17 free fermions in a hexomino

· A · · ·
B C D E F

A to F are unit squares. Spinless fermions fill the lowest 17 levels λₙ of the continuum −∇² in their union, which has hard walls. Bound each level and the total energy. Which level is sin πx sin πy?

Bounds are rounded outwards (lower ones down, upper ones up). Gaps and percentages come from the printed bounds.

With area 6, the Li–Yau bound on the sum is 2π×17²/6 ≥ 302.6. Cutting the region into rectangles, and freeing each side that isn't entirely wall, lowers every level. A rectangle's levels are π² times the sum of (half-waves/length)² along x and y:

piece | size | hard on | levels/π²
A | 1×1 | left, right, top | 1 + (1/2)² = 5/4; 1 + (3/2)² = 13/4; 2² + (1/2)² = 17/4; too high: 2² + (3/2)² = 25/4
B | 1×1 | left, bottom, top | (1/2)² + 1 = 5/4; (3/2)² + 1 = 13/4; (1/2)² + 2² = 17/4; too high: (3/2)² + 2² = 25/4
C | 1×1 | bottom | 0 + (1/2)² = 1/4; 1 + (1/2)² = 5/4; 0 + (3/2)² = 9/4; 1 + (3/2)² = 13/4; 2² + (1/2)² = 17/4; too high: 0 + (5/2)² = 25/4
DEF | 3×1 | right, bottom, top | (1/6)² + 1 = 37/36; (1/2)² + 1 = 5/4; (5/6)² + 1 = 61/36; (7/6)² + 1 = 85/36; (3/2)² + 1 = 13/4; (1/6)² + 2² = 145/36; (1/2)² + 2² = 17/4; too high: (11/6)² + 1 = 157/36

Hard partitions raise every level:

piece | size | levels/π²
A | 1×1 | 1 + 1 = 2; 1 + 2² = 5; 2² + 1 = 5; too high: 2² + 2² = 8
BCDEF | 5×1 | (1/5)² + 1 = 26/25; (2/5)² + 1 = 29/25; (3/5)² + 1 = 34/25; (4/5)² + 1 = 41/25; 1 + 1 = 2; (6/5)² + 1 = 61/25; (7/5)² + 1 = 74/25; (8/5)² + 1 = 89/25; (1/5)² + 2² = 101/25; (2/5)² + 2² = 104/25; (9/5)² + 1 = 106/25; (3/5)² + 2² = 109/25; (4/5)² + 2² = 116/25; 1 + 2² = 5; 2² + 1 = 5; too high: (6/5)² + 2² = 136/25

Crouzeix–Raviart levels μₙ on triangles of diameter at most h give 1/λₙ ≤ 1/μₙ + (0.1893h)² (Liu). This proves λ₁₉ ≥ 51.4, which lets the Lehmann–Goerisch method turn 18 piecewise polynomial Ritz functions into lower bounds. Level by level, there are four lower bounds and two upper ones:

n | ≥ cut | ≥ enclosing 5×2 box | ≥ Liu | ≥ Lehmann | ≤ Ritz | ≤ partitioned
1 | 2.46 | 2.86 | 8.00 | 8.095 | 8.096 | 10.27
2 | 10.14 | 4.04 | 10.78 | 10.836 | 10.837 | 11.45
3 | 12.33 | 6.02 | 13.10 | 13.185 | 13.186 | 13.43
4 | 12.33 | 8.78 | 14.86 | 14.962 | 14.963 | 16.19
5 | 12.33 | 10.26 | 16.55 | 16.665 | 16.666 | 19.74
6 | 12.33 | 11.44 | 19.60 | 19.739 | 19.740 | 19.74
7 | 16.72 | 12.33 | 23.36 | 23.581 | 23.582 | 24.09
8 | 22.20 | 13.42 | 28.03 | 28.369 | 28.370 | 29.22
9 | 23.30 | 16.18 | 29.27 | 29.674 | 29.675 | 35.14
10 | 32.07 | 16.67 | 34.59 | 35.083 | 35.085 | 39.88
11 | 32.07 | 19.73 | 38.39 | 39.257 | 39.260 | 41.06
12 | 32.07 | 21.81 | 39.86 | 40.645 | 40.648 | 41.85
13 | 32.07 | 22.60 | 41.18 | 41.930 | 41.936 | 43.04
14 | 39.75 | 23.78 | 42.05 | 42.861 | 42.865 | 45.80
15 | 41.94 | 24.08 | 43.93 | 44.786 | 44.795 | 49.35
16 | 41.94 | 25.75 | 45.94 | 46.837 | 46.850 | 49.35
17 | 41.94 | 27.73 | 48.40 | 49.297 | 49.351 | 49.35

Below, bracketing sums the cut and partitioned columns, and the finer Liu row and the last row sum theirs. The other rows are separate runs. Rows with a polynomial degree use Lehmann–Goerisch and Ritz, on meshes that are plain or graded towards the re-entrant corners. Liu's totals are compared with the last upper bound.

method | size | total ≥ | total ≤ | gap/upper | time
bracketing | 4 and 2 pieces | 417 | 539 | 23% | –
Liu, h = 0.35 | 260 edges | 406.3 | – | 20% | 70 ms
Liu, h = 0.088 | 4496 edges | 497.8 | – | 1.6% | 0.8 s
degree 2 | 69 functions | no bound, as Ritz value 18 is 57.32 | 549.4 | – | 9 ms
degree 3 | 175 functions | 456 | 511 | 11% | 30 ms
degree 3, graded | 379 functions | 468 | 510 | 8.2% | 60 ms
degree 5, graded | 1691 functions | 505.80 | 505.91 | 0.022% | 0.2 s

The function sin πx sin πy vanishes on every grid line, so 2π² = 19.739… is an exact level. Only the enclosure of λ₆ contains it, so it is that level, and simple. It has 6 nodal domains, which is all that Courant's theorem allows.